One hole at infinite repulsion on a graph of seven sites and eight bonds

Six electrons, at most one to a site, move with the hopping T for each spin, whose one-particle matrix is also called T. For this Hamiltonian H, enclose the lowest eigenvalue E₀, and compare it with the fully polarized states, for
  (a) T = −(c₁†c₂ + c₁†c₃ + c₂†c₄ + c₃†c₅ + c₄†c₅ + c₄†c₆ + c₄†c₇ + c₆†c₇ + h.c.)
  (b) T = −(c₁†c₂ + c₁†c₃ + 2c₂†c₄ + c₃†c₅ + 2c₄†c₅ + 2c₄†c₆ + 2c₄†c₇ + 3c₆†c₇ + h.c.)
  (c) T = (2c₁†c₂ + c₁†c₃ + c₂†c₄ + 2c₃†c₅ + c₄†c₅ + c₄†c₆ + c₄†c₇ + 2c₆†c₇ + h.c.)
  (d) T = −(c₁†c₂ + 3c₁†c₃ + 3c₂†c₄ + c₃†c₅ + 3c₄†c₅ + 3c₄†c₆ + 3c₄†c₇ + c₆†c₇ + h.c.)

Bounds are rounded outwards (lower ones down, upper ones up). Percentages come from the rounded numbers as printed.

(a) Split a state by the hole's site. Each hop maps one part unitarily onto another, so by Cauchy–Schwarz the energy is at least that of one particle whose amplitudes are the parts' norms, with every hopping negative (Nagaoka). For a positive vector, the least ratio of image to vector bounds that matrix from below. The negative hoppings map (5, 7, 5, 12, 7, 8, 8) to (−12, −17, −12, −30, −17, −20, −20), so E₀ ≥ −5/2 = −2.5.

Among polarized electrons the hole moves with −T. For the hole's amplitudes x in a polarized state, xᵀ(2 − T)x = (1/2)(2x₁ + x₂ + x₃)² + (1/2)(x₃ + x₄ + 2x₅)² + (1/4)(−x₂ + 2x₃ − x₄)² + (1/20)(5x₂ + 3x₄)² + (1/2)(x₄ + 2x₆ + x₇)² + (1/30)(3x₄ + 5x₇)² + (2/3)x₇², so no polarized state lies below −2.

Pair the electrons instead, in singlets (i,j) = (c†ᵢ↑c†ⱼ↓ + c†ⱼ↑c†ᵢ↓)/√2, and add up one pairing for each site of the hole:
hole | singlets | amplitude a
1 | (2,5)(3,4)(6,7) | 2
2 | (1,5)(3,4)(6,7) | 3
3 | (1,4)(2,5)(6,7) | 2
4 | (1,5)(2,3)(6,7) | 6
5 | (1,4)(2,3)(6,7) | 3
6 | (1,5)(2,3)(4,7) | 4
7 | (1,5)(2,3)(4,6) | 4
A hop moves one end of a singlet, and each loop of 2k sites by which two pairings differ gives their overlap a factor (−½)ᵏ⁻¹. The hops have the overlaps 1 on 1–2, 1–3, 2–4, 3–5, 4–5, 4–6, 4–7, 6–7. So ⟨H⟩ = −2Σ |Tᵢⱼ|·overlap·aᵢaⱼ/Σ aᵢ² = −2(6 + 4 + 18 + 6 + 18 + 24 + 24 + 16)/94 = −116/47 ≤ −2.4680, and no ground state is fully polarized.

Hence −2.5 ≤ E₀ ≤ −2.4680, a gap of 1.3% of the trial energy's depth below the spectrum's mean (at 0). Numerically (uncertified) E₀ ≈ −2.4728, so the lower bound has 85% of the slack.

(b) The negative hoppings map (1, 4, 1, 10, 4, 9, 9) to (−5, −21, −5, −52, −21, −47, −47), so E₀ ≥ −21/4 = −5.25.

For the hole's amplitudes x in a polarized state, xᵀ(4 − T)x = (1/4)(4x₁ + x₂ + x₃)² + (1/4)(x₃ + 2x₄ + 4x₅)² + (1/4)(2x₄ + 4x₆ + 3x₇)² + (1/28)(2x₄ + 7x₇)² + (1/56)(−x₂ + 14x₃ − 2x₄)² + (1/56)(11x₂ + 10x₄)² + (11/7)x₂², so no polarized state lies below −4.

Pair the electrons instead:
hole | singlets | amplitude a
1 | (2,4)(3,5)(6,7) | 0
2 | (1,4)(3,5)(6,7) | 2
3 | (1,2)(4,5)(6,7) | 0
4 | (1,2)(3,5)(6,7) | 5
5 | (1,2)(3,4)(6,7) | 2
6 | (1,2)(3,5)(4,7) | 5
7 | (1,2)(3,5)(4,6) | 5
The hops have the overlaps 1 on 1–2, 2–4, 3–5, 4–5, 4–6, 4–7, 6–7; −1/2 on 1–3. So ⟨H⟩ = −2(20 + 20 + 50 + 50 + 75)/83 = −430/83 ≤ −5.1807, and no ground state is fully polarized.

Hence −5.25 ≤ E₀ ≤ −5.1807, a gap of 1.3% of the trial energy's depth below the spectrum's mean (at 0). Numerically E₀ ≈ −5.2163, so the upper bound has 51% of the slack.

(c) The negative hoppings map (10, 11, 10, 15, 11, 13, 13) to (−32, −35, −32, −48, −35, −41, −41), so E₀ ≥ −16/5 = −3.2.

Here −T already has only negative hoppings, so a polarized state is a ground state. The amplitudes (5, 5, 5, 7, 5, 6, 6) go to (−15, −17, −15, −22, −17, −19, −19), and ⟨H⟩ = −702/221 = −54/17 ≤ −3.1764.

Hence −3.2 ≤ E₀ ≤ −3.1764, a gap of 0.74% of the trial energy's depth below the spectrum's mean (at 0). Numerically E₀ ≈ −3.1804, so the lower bound has 83% of the slack.

(d) The negative hoppings map (3, 8, 3, 16, 8, 9, 9) to (−17, −51, −17, −102, −51, −57, −57), so E₀ ≥ −51/8 = −6.375.

For the hole's amplitudes x in a polarized state, xᵀ(6 − T)x = (1/6)(6x₁ + x₂ + 3x₃)² + (1/6)(x₃ + 3x₄ + 6x₅)² + (1/6)(3x₄ + 6x₆ + x₇)² + (5/42)(3x₄ + 7x₇)² + (1/156)(−3x₂ + 26x₃ − 3x₄)² + (17/8268)(53x₂ + 27x₄)² + (138/371)x₄², so no polarized state lies below −6.

Pair the electrons instead:
hole | singlets | amplitude a
1 | (2,3)(4,5)(6,7) | 0
2 | (1,3)(4,5)(6,7) | 3
3 | (1,5)(2,4)(6,7) | 0
4 | (1,3)(2,5)(6,7) | 7
5 | (1,3)(2,4)(6,7) | 3
6 | (1,3)(2,5)(4,7) | 4
7 | (1,3)(2,5)(4,6) | 4
The hops have the overlaps 1 on 1–2, 2–4, 3–5, 4–5, 4–6, 4–7, 6–7; −1/2 on 1–3. So ⟨H⟩ = −2(63 + 63 + 84 + 84 + 16)/99 = −620/99 ≤ −6.2626, and no ground state is fully polarized.

Hence −6.375 ≤ E₀ ≤ −6.2626, a gap of 1.8% of the trial energy's depth below the spectrum's mean (at 0). Numerically E₀ ≈ −6.3449, so the upper bound has 73% of the slack.